Order of two Bloch levels at Γ in a body-centred cubic lattice with space group Ia3̄d

A particle in the infinite continuum has H = −∇² + V, with

V = C₁
C₁ = sin 2x cos y sin z + cyclic

Lengths are in units of a/2π and energies of (2πħ/a)²/2m, for a cube of side a. Reciprocal vectors G = (h, j, l) have integer entries with h + j + l even, and |G|² = h² + j² + l².

At Bloch vector k = (0, 0, 0), sector A is even under (x, y, z) → (−x, y, z + π), and odd under (−z + π/2, y + π/2, −x + 3π/2) and (−x, −y + π, z). Sector B is even under (−z + π/2, y + π/2, −x + 3π/2), and odd under (x + π, −y, z) and (x, y + π, −z). Bound their lowest levels, E_A and E_B, and Δ = E_B − E_A. “+ cyclic” adds the two images, under x → y → z → x, of all the terms before it in its sum.

Bounds are rounded outwards (lower ones down, upper ones up), and each term in a sum's upper bound is rounded up. Percentages and bounds on Δ come from the printed numbers.

Term by term V ≥ −(1×3) = −3, and subdividing the cell proves V ≥ v = −1.01.

Sector A has symmetrized waves of kinetic energy 2, 4, 6, …, of which six are needed.

function | kinetic energy t | mean square
f₁ = sin x cos z | 2 | 1/4
f₂ = sin 2y | 4 | 1/2
f₃ = sin 2x sin y sin z + cos x cos y sin 2z | 6 | 1/4
f₄ = cos 2x sin 2y − sin 2y cos 2z | 8 | 1/2
f₅ = cos 2x sin 2y cos 2z | 12 | 1/8
f₆ = cos 3x cos y sin 2z − sin 2x sin y sin 3z | 14 | 1/4

C₁f₁ = (1/4) f₂ + (1/4) f₃ − (1/4) f₄ − (1/4) f₅ − (1/4) f₆
Vf₁ = 0.25 f₂ + 0.25 f₃ − 0.25 f₄ − 0.25 f₅ − 0.25 f₆

So f₁ has energy θ = 2, and squared couplings (after normalization) w₂ = 0.25²×2 = 0.125, w₃ = 0.25² = 0.0625, w₄ = 0.25²×2 = 0.125, w₅ = 0.25²/2 = 0.03125 and w₆ = 0.25² = 0.0625. Orthogonal to f₁, H ≥ t + v ≥ 4 − 1.01 = 2.99. By the Schur complement, any E below 2.99 with Σ w/(t + v − E) ≤ θ − E is a lower bound. At E = 1.83 the sum is 0.125/1.16 + 0.0625/3.16 + 0.125/5.16 + 0.03125/9.16 + 0.0625/11.16 ≤ 0.108 + 0.020 + 0.025 + 0.004 + 0.006 = 0.163, and θ − E = 0.17, so E_A ≥ 1.83. Temple's inequality, with variance Σw = 0.40625 and the second level at least 2.99, gives 2 − 0.40625/0.99 ≥ 1.58. V averages 0 in f₂, so f₁ + u f₂ has energy (2 + u + 8 u²)/(1 + 2 u²), and u = −0.12 gives E_A ≤ 1.94.

Sector B starts at t = 2, 6, 6, …, of which seven are needed.

function | t | mean square
g₁ = sin x cos y − sin y cos z | 2 | 1/2
g₂ = cos 2x sin y cos z + sin x cos y cos 2z | 6 | 1/4
g₃ = cos x cos 2y sin z | 6 | 1/8
g₄ = cos 3x sin z + cos x sin 3z | 10 | 1/2
g₅ = sin x cos 3y + sin 3y cos z | 10 | 1/2
g₆ = cos 3x cos 2y sin z − cos x cos 2y sin 3z | 14 | 1/4
g₇ = cos 2x sin 3y cos z − sin x cos 3y cos 2z | 14 | 1/4

C₁g₁ = −(1/4) g₁ − (1/4) g₂ + (1/2) g₃ − (1/4) g₄ + (1/4) g₅ − (1/4) g₆ − (1/4) g₇
Vg₁ = −0.25 g₁ − 0.25 g₂ + 0.5 g₃ − 0.25 g₄ + 0.25 g₅ − 0.25 g₆ − 0.25 g₇

Here θ = 2 − 0.25 = 1.75, and w₂ = 0.25²/2 = 0.03125, w₃ = 0.5²/4 = 0.0625, w₄ = 0.25² = 0.0625, w₅ = 0.25² = 0.0625, w₆ = 0.25²/2 = 0.03125 and w₇ = 0.25²/2 = 0.03125. E must stay below 6 − 1.01 = 4.99. At E = 1.698 the sum is 0.09375/3.292 + 0.125/7.292 + 0.0625/11.292 ≤ 0.0285 + 0.0172 + 0.0056 = 0.0513, and θ − E = 0.052, so E_B ≥ 1.698. Temple's inequality, with variance Σw = 0.28125, gives 1.75 − 0.28125/3.24 ≥ 1.663. V averages 0 in g₃, so g₁ + u g₃ has energy (1.75 + 0.25 u + 1.5 u²)/(1 + 0.25 u²), and u = −0.12 gives E_B ≤ 1.736.

So far −0.242 ≤ Δ ≤ −0.094, which already puts B lower. Now let P project on a sector's n functions of least kinetic energy, listed above or not. Ritz's upper bound ignores the rest. Schur's lower bound keeps the couplings to them, but lowers V to −1.01 among them. Aronszajn's lowers W = V + 1.01 ≥ 0 to WP(PWP)⁻¹PW, and also bounds the second level, which Temple's inequality needs.

sector | n | Ritz (upper) | Schur | Aronszajn | Temple | (upper − best lower)/splitting | time
A | 1 | 2.00 | 1.83 | 1.85 | 1.65 | 78% | 4 ms
A | 3 | 1.931 | 1.896 | 1.898 | 1.822 | 17% | 3 ms
A | 9 | 1.90242 | 1.90214 | 1.90215 | 1.90035 | 0.14% | 4 ms
A | 20 | 1.9021690 | 1.9021667 | 1.9021667 | 1.9021358 | 0.0012% | 5 ms
B | 1 | 1.750 | 1.698 | 1.702 | 1.663 | 25% | 4 ms
B | 3 | 1.729 | 1.706 | 1.707 | 1.682 | 11% | 5 ms
B | 9 | 1.709510 | 1.709446 | 1.709447 | 1.709202 | 0.033% | 4 ms
B | 21 | 1.7094549 | 1.7094500 | 1.7094500 | 1.7094200 | 0.0025% | 5 ms
B | 49 | 1.70945019 | 1.70945018 | 1.70945018 | 1.70945016 | 5.2×10⁻⁶% | 9 ms

Hence −0.19271882 ≤ Δ ≤ −0.19271651, and B is lower. Among all the levels at this k (uncertified), E_A is shared by bands 7 to 9 and E_B is shared by bands 2 and 3.

First-order perturbation theory gives Δ = −0.25. Second order gives 2 − 0.125/2 − 0.0625/4 − 0.125/6 − 0.03125/10 − 0.0625/12 ≈ 1.8927 for A, which is provably too low, by about 4.9% of |Δ|. For B it gives 1.75 − 0.09375/4 − 0.125/8 − 0.0625/12 ≈ 1.7057, which is provably too low, by about 1.9% of |Δ|.

Against E_A ≈ 1.9021668 (from a more precise calculation), at n = 9 the Ritz value, 1.9024169, is 0.0002501 too high and the Schur bound, 1.9021495, is 0.0000173 too low. The omitted part of the state has mean kinetic energy 19 and mean potential 0.1 (uncertified), where the bound assumes −1.01. Giving every omitted function the least of their kinetic energies, 18, makes the Schur bound 1.9021336, which multiplies its error by 1.9. Using the floor −3 instead makes the Schur bound 1.9021106, which multiplies its error by 3.2.